Two-dimensional H in a harmonic well: a lower bound from the local energy, built term by term

An electron moves in the xz plane at distance r from a charge 1 fixed at the origin, and at distance ρ from the z axis. A harmonic trap centred on the origin has frequency 80 along z and 0 across. E is the ground-state energy. In atomic units
  H = −∇²/2 + V, with V = 3200z² − 1/r.
A large variational calculation gives E ≈ 32.9838 (computed), and the continuum starts at 40. The task is to prove a lower bound without a basis set.

The configurations are 0 ≤ ρ ≤ r, and V = −1/r + 3200r² − 3200ρ². The lowest state is unique and has no nodes, so it is a function of r and ρ². With Δ = ∇², off the axis,
  |∇r|² = 1, |∇ρ|² = 1, ∇r·∇ρ = ρ/r, Δr = 1/r, Δρ = 0.

The local energy of φ = exp(−S) is
  W = Hφ/φ = V + ΔS/2 − |∇S|²/2.
For any state ψ of this form, integration by parts gives ⟨ψ|H − W|ψ⟩ = ∫|∇ψ − ψ∇φ/φ|²/2 ≥ 0, so E ≥ inf W (Barta's inequality). Here S must be finite inside the region. It may have cusps, but no kink across a line, which would add a delta function to W. W is concave in the coefficients of S, so optimizing them is a convex problem with one constraint for each configuration, and only a few constraints are active. Adding a multiple of f to S changes W at the rate Δf/2 − ∇S·∇f. It can raise the best bound by at most its coefficient times the sum of these rates, weighted by the active constraints' Lagrange multipliers. Limits are for ε → 0⁺. Where W diverges, the constraint is that its leading coefficient is not negative, and the rates are those of that coefficient. The rates use the printed coefficients. Multipliers and optimized values are only computed. The multipliers add up to 1, apart from those where W diverges, and negligible ones are left out. “Proved” means that W ≥ the bound, with its denominators cleared, was verified rigorously for all configurations by Bernstein subdivision. Proved bounds are rounded down, and the gaps and their percentages come from the bounds and E as printed.

Start with S = αr, for which
  W = (α − 2)/(2r) − α²/2 + 3200r² − 3200ρ².
With α = 2, E ≥ −2 is proved, which leaves a gap of 35 to the computed E.
At the optimum, the active constraints are:
  (1) r = 1/ε, ρ = 1/ε (far away, perpendicular to the axis): W → −α²/2, multiplier 0.6
  (2) r = 0.1, ρ = 0.1 (perpendicular to the axis): W = −α²/2 + 5α − 10, multiplier 0.4
Constraint (2) lies on r = ρ, where
  W = (α − 2)/(2ρ) − α²/2.

Each new term comes from a scan of simple ones, with constants sized from the variational wave function. Every candidate in turn is added, with all the coefficients roughly optimized, and one is picked by how much of the gap it closes, with a penalty for a long Δf. The other candidates shown are sampled afterwards, favouring those that gain, but leaving out any that beat it or nearly tie. Pairs of the candidates shown are tried too, though some may be skipped. A pair is kept only if it looks clearly better than those tried that include the term picked and have no tiny coefficient. The search also tries dropping a term that it added earlier, or changing any constant in it. These tries are reported only when they are adopted.

Round 1. About 70 candidates are tried for a term βf, including these:
  f = r(r² − ρ²)/(0.05 + r), Δf = 20(7r² − 5ρ² + 140r³ − 60rρ² + 800r⁴)/(r(1 + 20r)³).
  f = ln(0.02 + r² − ρ²), Δf = 2/(0.02 + r² − ρ²) − 4r²/(0.02 + r² − ρ²)² + 4ρ²/(0.02 + r² − ρ²)².
  f = (r² − ρ²)/(0.5 + r), Δf = 2/(0.5 + r) − 5r/(0.5 + r)² + 5ρ²/(r(0.5 + r)²) + 2r²/(0.5 + r)³ − 2ρ²/(0.5 + r)³.
  f = ρ²/(0.05 + r²), Δf = 2/(0.05 + r²) − 12ρ²/(0.05 + r²)² + 8r²ρ²/(0.05 + r²)³.
  f = ρ⁴/(0.05 + r)³, Δf = 12ρ²/(0.05 + r)³ − 27ρ⁴/(r(0.05 + r)⁴) + 12ρ⁴/(0.05 + r)⁵.
With all the coefficients optimized again:
  f | rates at (1), (2) | weighted sum | best β | bound
  r(r² − ρ²)/(0.05 + r) | 1, 0.67 | 0.87 | 38 | 27
  ln(0.02 + r² − ρ²) | 50, 50 | 50 | 0.49 | 18
  (r² − ρ²)/(0.5 + r) | 0, 1.7 | 0.68 | no gain (meaning under about 1% of what is left to gain)
  ρ²/(0.05 + r²) | 0, −3.7 | −1.5 | no gain
  ρ⁴/(0.05 + r)³ | −2, −2.2 | −2.1 | −3.4 | 0
Keep r(r² − ρ²)/(0.05 + r), so that S = αr + βr(r² − ρ²)/(0.05 + r).
With β = 38 and α = 3.6, E ≥ 26.8 is proved, which leaves a gap of 6.2.
At the optimum, the active constraints are:
  (1) r = 0.097, ρ = 0.097 (perpendicular to the axis): W = −α²/2 + 500α/97 + 97β/147 − 1000/97, multiplier 0.92
  (2) r = 0.24, ρ = 0 (along the axis): multiplier 0.08
Constraint (2) lies on ρ = 0, where
  W = (α − 2)/(2r) + 3200r² + 7βr/(2(0.05 + r)) − 7βr²/(2(0.05 + r)²) + βr³/(0.05 + r)³ − (α + 3βr²/(0.05 + r) − βr³/(0.05 + r)²)²/2.

Round 2. About 70 candidates are tried for a term γf, including these:
  f = (r² − ρ²)/(0.05 + r)², Δf = 2/(0.05 + r)² − 10r/(0.05 + r)³ + 10ρ²/(r(0.05 + r)³) + 6r²/(0.05 + r)⁴ − 6ρ²/(0.05 + r)⁴.
  f = ρ⁴/(0.05 + r²), Δf = 12ρ²/(0.05 + r²) − 20ρ⁴/(0.05 + r²)² + 8r²ρ⁴/(0.05 + r²)³. It makes ε²W → −2γ² at r = 1/ε, ρ = 1/ε, so γ = 0.
  f = ρ²/(0.05 + r)², Δf = 2/(0.05 + r)² − 10ρ²/(r(0.05 + r)³) + 6ρ²/(0.05 + r)⁴.
  f = ρ⁴/(0.02 + r²), Δf = 12ρ²/(0.02 + r²) − 20ρ⁴/(0.02 + r²)² + 8r²ρ⁴/(0.02 + r²)³. It makes ε²W → −2γ² at r = 1/ε, ρ = 1/ε, so γ = 0.
With all the coefficients optimized again:
  f | rates at (1), (2) | weighted sum | best γ | bound
  (r² − ρ²)/(0.05 + r)² | 46, −33 | 40 | 0.10 | 30.6
  ρ²/(0.05 + r)² | −57, 12 | −51 | −0.094 | 30.9
Keep ρ²/(0.05 + r)², so that S = αr + βr(r² − ρ²)/(0.05 + r) + γρ²/(0.05 + r)².
With γ = −0.09, β = 38.8 and α = 3.06, E ≥ 30.7 is proved, which leaves a gap of 2.3.
At the optimum, the active constraints are:
  (1) r = 0.173, ρ = 0.173 (perpendicular to the axis): multiplier 0.79
  (2) r = 0.024, ρ = 0 (along the axis): multiplier 0.11
  (3) r = 0.23, ρ = 0 (along the axis): multiplier 0.1

Round 3. About 70 candidates are tried for a term δf, including these:
  f = ρ⁴/(0.2 + r)², Δf = 12ρ²/(0.2 + r)² − 18ρ⁴/(r(0.2 + r)³) + 6ρ⁴/(0.2 + r)⁴. It makes ε²W → −2δ² at r = 1/ε, ρ = 1/ε, so δ = 0.
  f = (r² − ρ²)/(0.02 + r²), Δf = 2/(0.02 + r²) − 12r²/(0.02 + r²)² + 12ρ²/(0.02 + r²)² + 8r⁴/(0.02 + r²)³ − 8r²ρ²/(0.02 + r²)³.
  f = ρ⁴/(0.05 + r)⁴, Δf = 12ρ²/(0.05 + r)⁴ − 36ρ⁴/(r(0.05 + r)⁵) + 20ρ⁴/(0.05 + r)⁶.
  f = (r² − ρ²)/(0.05 + r), Δf = 2/(0.05 + r) − 5r/(0.05 + r)² + 5ρ²/(r(0.05 + r)²) + 2r²/(0.05 + r)³ − 2ρ²/(0.05 + r)³.
  f = ρ²/r, Δf = 2/r − 3ρ²/r³.
With all the coefficients optimized again:
  f | rates at (1), (2), (3) | weighted sum | best δ | bound
  (r² − ρ²)/(0.02 + r²) | 20, 32, −50 | 14 | 0.064 | 31.42
  ρ⁴/(0.05 + r)⁴ | −29, 0, 0 | −23 | −0.043 | 31.76
  (r² − ρ²)/(0.05 + r) | 4.5, 1.9, −20 | 1.8 | 0.57 | 31.42
  ρ²/r | −5.8, 42, 4.3 | 0.47 | no gain
Keep ρ⁴/(0.05 + r)⁴, so that S = αr + βr(r² − ρ²)/(0.05 + r) + γρ²/(0.05 + r)² + δρ⁴/(0.05 + r)⁴.
With δ = −0.043, γ = −0.083, β = 38.7 and α = 3.05, E ≥ 31.71 is proved, which leaves a gap of 1.3.
At the optimum, the active constraints are:
  (1) r = 0.22, ρ = 0.22 (perpendicular to the axis): multiplier 0.42
  (2) r = 0.106, ρ = 0.087 (at 55° to the axis): multiplier 0.34
  (3) r = 0.032, ρ = 0.019 (at 36° to the axis): multiplier 0.15
  (4) r = 0.22, ρ = 0 (along the axis): multiplier 0.09

Round 4. About 70 candidates are tried for a term ηf, including these:
  f = (r² − ρ²)/(0.2 + r), Δf = 2/(0.2 + r) − 5r/(0.2 + r)² + 5ρ²/(r(0.2 + r)²) + 2r²/(0.2 + r)³ − 2ρ²/(0.2 + r)³.
  f = ρ²/(0.5 + r), Δf = 2/(0.5 + r) − 5ρ²/(r(0.5 + r)²) + 2ρ²/(0.5 + r)³.
  f = (r² − ρ²)²/(0.5 + r)², Δf = 48(r + r² + 3ρ² + 4rρ²)(r² − ρ²)/(r(1 + 2r)⁴).
  f = ρ⁴/r², Δf = 12ρ²/r² − 12ρ⁴/r⁴. It makes ε²W → −2η² at r = 1/ε, ρ = 1/ε, so η = 0.
  f = rρ²/(0.2 + r²), Δf = 2r/(0.2 + r²) + 5ρ²/(r(0.2 + r²)) − 16rρ²/(0.2 + r²)² + 8r³ρ²/(0.2 + r²)³.
With all the coefficients optimized again:
  f | rates at (1), (2), (3), (4) | weighted sum | best η | bound
  (r² − ρ²)/(0.2 + r) | 2.4, 0.55, 2.7, −14 | 0.34 | 0.51 | 31.84
  ρ²/(0.5 + r) | −1.04, 0.635, 1.68, 1.39 | 0.16 | no gain
  (r² − ρ²)²/(0.5 + r)² | 0, 0.043, 0.012, −0.94 | −0.068 | −8.1 | 31.93
  rρ²/(0.2 + r²) | 0.38, 0.85, 0.28, 0.89 | 0.57 | 0.10 | 31.80
Keep (r² − ρ²)²/(0.5 + r)², so that S = αr + βr(r² − ρ²)/(0.05 + r) + γρ²/(0.05 + r)² + δρ⁴/(0.05 + r)⁴ + η(r² − ρ²)²/(0.5 + r)².
With η = −8, δ = −0.024, γ = −0.078, β = 39.9 and α = 2.95, E ≥ 31.89 is proved, which leaves a gap of 1.1.
At the optimum, the active constraints are:
  (1) r = 0.131, ρ = 0.118 (at 64° to the axis): multiplier 0.8099
  (2) r = 0.173, ρ = 0 (along the axis): multiplier 0.1
  (3) r = 0.023, ρ = 0.01 (at 26° to the axis): multiplier 0.09
  (4) r = 1/ε + ε, ρ = 1/ε (far away, perpendicular to the axis): W → −α²/2 − 4β² + β + 6400, multiplier 0.0001

Round 5. About 70 candidates are tried for a term ζf, including these:
  f = ρ⁶/r⁵, Δf = 30ρ⁴/r⁵ − 35ρ⁶/r⁷.
  f = ρ²/(0.02 + r²), Δf = 2/(0.02 + r²) − 12ρ²/(0.02 + r²)² + 8r²ρ²/(0.02 + r²)³.
  f = (r² − ρ²)²/(0.05 + r)², Δf = 4800(r + 10r² + 30ρ² + 400rρ²)(r² − ρ²)/(r(1 + 20r)⁴).
  f = r/(0.2 + ρ²), Δf = 1/(r(0.2 + ρ²)) − 2r/(0.2 + ρ²)² − 4ρ²/(r(0.2 + ρ²)²) + 8rρ²/(0.2 + ρ²)³.
  f = ρ²/(0.5 + r).
  f = rρ²/(0.2 + r²).
With all the coefficients optimized again:
  f | rates at (1), (2), (3), (4) | weighted sum | best ζ | bound
  ρ⁶/r⁵ | 6.7, 0, 18, −3.0 | 7.0 | 0.016 | 32.01
  ρ²/(0.02 + r²) | −20, 20, 46, 0 | −10 | −0.028 | 32.12
  (r² − ρ²)²/(0.05 + r)² | 0.41, −3.2, 0.30, 0 | 0.039 | no gain
  r/(0.2 + ρ²) | −7.7, −63, 90, 0 | −4.4 | −0.093 | 32.33
  ρ²/(0.5 + r) | 0.18, 1.5, 1.8, −3.0 | 0.46 | 0.54 | 32.08
  rρ²/(0.2 + r²) | 0.93, 0.75, 0.16, −3.0 | 0.84 | 0.41 | 32.27
Keep r/(0.2 + ρ²), so that S = αr + βr(r² − ρ²)/(0.05 + r) + γρ²/(0.05 + r)² + δρ⁴/(0.05 + r)⁴ + η(r² − ρ²)²/(0.5 + r)² + ζr/(0.2 + ρ²).
With ζ = −0.093, η = −8, δ = −0.02, γ = −0.076, β = 40 and α = 3.404, E ≥ 32.32 is proved, which leaves a gap of 0.66.
The search went further, but those steps are left out, as each gained little or was not proved.

In all, S = 3.404r + 40r(r² − ρ²)/(0.05 + r) − 0.076ρ²/(0.05 + r)² − 0.02ρ⁴/(0.05 + r)⁴ − 8(r² − ρ²)²/(0.5 + r)² − 0.093r/(0.2 + ρ²)
gives E ≥ 32.32. The gap is 1.9% of the first one, and 9.5% of the binding energy. Optimized, all the terms give 32.33, and leaving out one that was added earlier would give:
  without r(r² − ρ²)/(0.05 + r): 0
  without ρ²/(0.05 + r)²: 30.1
  without ρ⁴/(0.05 + r)⁴: 32.03
  without (r² − ρ²)²/(0.5 + r)²: 31.82